Two coupled potential curves

(a) A particle on the line with two internal states has H = −d²/dx² + [[V₁, C], [C, V₂]] (ħ²/2m = 1), with V₁ = x², V₂ = x² − 2x + 1 and C = x. Enclose its lowest energy E₀.
(b) As in (a), with V₂ = x² − 6x + 1.

Bounds are rounded outwards (lower ones down, upper ones up). Gaps and percentages come from the rounded numbers as printed.

(a) Each channel obeys −d²/dx² ≥ W′ − W² with a W of its own. So with Uᵢ = Vᵢ + Wᵢ′ − Wᵢ², H ≥ E if U₁ > E and (U₁ − E)(U₂ − E) ≥ C² everywhere.

Take W₁ = W₂ = x/2 − 1/2, and E = −1/4. Then
  U₁ − E = 3x²/4 + x/2 + 1/2 = (1/8)(x + 2)² + 5x²/8
  U₂ − E = 3x²/4 − 3x/2 + 3/2
  (U₁ − E)(U₂ − E) − C² = 9x⁴/16 − 3x³/4 − x²/4 + 3/4 = (9/16)(x − 4/3)²(x + 2/3)² + (1/2)(x − 2/3)² + 1/12
so E₀ ≥ −1/4 = −0.25.

Take W₁ = x/3 − 1/3 and W₂ = 5x/6 − 1, and E = 0. Then
  U₁ − E = 8x²/9 + 2x/9 + 2/9 = (8/9)(x + 1/8)² + 5/24
  U₂ − E = 11x²/36 − x/3 + 5/6
  (U₁ − E)(U₂ − E) − C² = 22x⁴/81 − 37x³/162 − 43x²/162 + x/9 + 5/27 = (x − 1)²[(22/81)(x + 51/88)² + 1/4752] + (1/864)(x − 9)²
so E₀ ≥ 0.

Upper bound. Put exp(−a(x − bᵢ)²/2) in channel i, with overlap exp(−a(b₁ − b₂)²/4). For a = 1, b₁ = 1 and b₂ = 4/3, the channels' energies are 1/2 + 1/2 + 1 = 2 and 1/2 + 1/2 + 1/9 = 10/9, and their coupling is 7e^(−1/36)/6. So E₀ ≤ 14/9 − √((4/9)² + 49e^(−1/18)/36) < 0.337.

So 0.000 ≤ E₀ ≤ 0.337, a gap of 35% of the height above the lower adiabatic curve's minimum (0.964). Numerically (uncertified) E₀ ≈ 0.3140. On the same scale the lower bounds −0.250 and 0.000 miss it by 59% and 33%, and the upper by 2.4%.

(b) Take W₁ = W₂ = 2x/3 − 2, and E = −79/10. Then
  U₁ − E = 5x²/9 + 8x/3 + 137/30 = (5/9)(x + 12/5)² + 41/30
  U₂ − E = 5x²/9 − 10x/3 + 167/30
  (U₁ − E)(U₂ − E) − C² = 25x⁴/81 − 10x³/27 − 115x²/27 − 17x/45 + 22879/900 = (25/81)(x² − 3x/5 − 39/5)² + (4/9)(x − 147/40)² + 769/1200
so E₀ ≥ −79/10 = −7.9.

For a = 1, b₁ = 3 and b₂ = 3, the channels' energies are 1/2 + 1/2 + 9 = 10 and 1/2 + 1/2 − 8 = −7, and their coupling is 3. So E₀ ≤ 3/2 − √((17/2)² + 9) = 3/2 − 5√13/2 < −7.5138.

So −7.9000 ≤ E₀ ≤ −7.5138, a gap of 39% of the height above the lower adiabatic curve's minimum (1.00). Numerically (uncertified) E₀ ≈ −7.52051. On the same scale the lower bound misses it by 38%, and the upper by 0.67%.